Lower bounds from smaller clusters, for a biexciton with hole masses 1.5 and 1 and electron mass 3 in a plane

Four point charges move in a continuous plane, with H = Σ pᵢ²/2mᵢ + Σᵢ<ⱼ qᵢqⱼ/rᵢⱼ and ħ = 1. Particles 1 to 4 have charges −1, −1, +1, +1 and masses 3, 3, 1.5, 1. E is the bottom of the spectrum, at zero total momentum, with identical particles symmetric in space. Labels such as 13 name groups of particles. Bound E by splitting H.

Bounds are rounded outwards (lower ones down, upper ones up). Gaps, and percentages of them, come from the printed numbers.

If H is split into pieces, E is at least the sum of their ground energies. An attraction −g/r with kinetic energy νk²/2, where the momentum k is conjugate to the separation, has the ground energy −2g²/ν. An isolated pair has ν = 1/mᵢ + 1/mⱼ:
attracting pairs | g | ν | energy alone
13, 23 | 1 | 1 | −2
14, 24 | 1 | 4/3 | −1.5

Drop the repulsions (12, 34) and divide each particle's kinetic energy equally among its attractions. Rounded down, the pairs get ν₁₃ = ν₂₃ = 0.5; ν₁₄ = ν₂₄ = 2/3, so E ≥ −2[2 × 1/0.5 + 2 × 1/(2/3)] = −14.000. Better, particle 1 gives 0.75 to 13 and 0.25 to 14; 2 gives 0.75 to 23 and 0.25 to 24; 3 gives 0.5 to 13 and 0.5 to 23; 4 gives 0.5 to 14 and 0.5 to 24. Then ν₁₃ = ν₁₄ = ν₂₃ = ν₂₄ = 7/12, and E ≥ −2[4 × 1/(7/12)] ≥ −13.715.

At zero total momentum p₁ can be eliminated, and any combination Σcₙpₙ with cⱼ − cᵢ = 1 (and c₁ = 0) is conjugate to the separation of i and j. A semidefinite program picks
k₁₃ = 0.52p₂ + p₃ + 0.337p₄, ν₁₃ = 0.755
k₁₄ = 0.381p₂ + 0.247p₃ + p₄, ν₁₄ = 0.883
k₂₃ = −0.52p₂ + 0.48p₃ − 0.183p₄, ν₂₃ = 0.755
k₂₄ = −0.381p₂ − 0.134p₃ + 0.619p₄, ν₂₄ = 0.883
To three decimals, Σνk² is 0.665p₂² + 0.999p₃² + 1.332p₄² + 0.665p₂·p₃ + 0.665p₂·p₄ + 0.666p₃·p₄, and twice the kinetic energy is 0.667p₂² + p₃² + 1.333p₄² + 0.667p₂·p₃ + 0.667p₂·p₄ + 0.667p₃·p₄. Unrounded, the latter minus the former is positive semidefinite. So E ≥ −2[2 × 1/0.755 + 2 × 1/0.883] ≥ −9.829.

A triple can also keep part of a repulsion. Each takes a positive part of the kinetic form, which fixes its three ν (rounded here, with their shares of the isolated values; the rest of each is spent in triples that lack that pair). Its energy is at least inf (hφ)/φ for its Hamiltonian h and any φ > 0 (Barta). Here log φ is a polynomial of 255 terms in compactified distances, and Bernstein expansions verify the infimum. With optimized shares:
134 (and likewise 234): potential −0.36/r₁₃ − 0.52/r₁₄ + 0.5/r₃₄, with ν₁₃ = 0.3163 (32%), ν₁₄ = 0.5549 (42%), ν₃₄ = 0.1582 (9.5%). Its pair 14 alone would have −0.9746, and the triple is above −0.9906.
123: potential −0.64/r₁₃ − 0.64/r₂₃ + 0.63/r₁₂, with ν₁₃ = 0.6483 (65%), ν₂₃ = 0.6483 (65%), ν₁₂ = 0.0997 (15%). Its pair 13 alone would have −1.264, and the triple is above −1.5722.
124: potential −0.48/r₁₄ − 0.48/r₂₄ + 0.37/r₁₂, with ν₁₄ = 0.6622 (50%), ν₂₄ = 0.6622 (50%), ν₁₂ = 0.0546 (8.2%). Its pair 14 alone would have −0.6959, and the triple is above −1.0226.
So E ≥ −2 × 0.9906 − 1.5722 − 1.0226 ≥ −4.576.

From above, 200 correlated Gaussians give E ≤ −3.877, in ball arithmetic. Relative to that energy:
pieces | E ≥ | gap | seconds
pairs, equal shares | −14.000 | 261% | –
pairs, tuned shares | −13.715 | 254% | –
pairs, mixed momenta | −9.829 | 154% | 0.02
triples | −4.576 | 18% | 180
Thus −4.576 ≤ E ≤ −3.877, from the row for triples. Triples close 88% of the gap that pairs leave.

The rest is uncertified. The triples' own trial energies add up to −4.526, so up to about 7.2% of their gap comes from bounding them, and the rest from the splitting. With the repulsions dropped, the best triples would give about −9.33. In the Gaussian state the repulsion is 1.58 (12) and 1.51 (34), or 52% of the pairs' gap of 5.952. Each triple's mean in that state exceeds its bound. The last column is the loss, relative to |E|, of the best splitting without that triple and its copies.
triple | mean | excess, over all copies | loss without it
134 (×2) | −0.7773 | 0.4266 | 42%
123 | −1.4389 | 0.1333 | 21%
124 | −0.8841 | 0.1385 | 8.9%

The relaxations' optimal ⟨1/r⟩, beside the Gaussian state's:
pairs | coupling | pairs' optimum | triples' optimum | Gaussians
12 | +1 | dropped | 1.4 | 1.58
13, 23 | −1 | 5.30 | 3.1 | 3.02
14, 24 | −1 | 4.53 | 2.7 | 2.40
34 | +1 | dropped | 1.1 | 1.51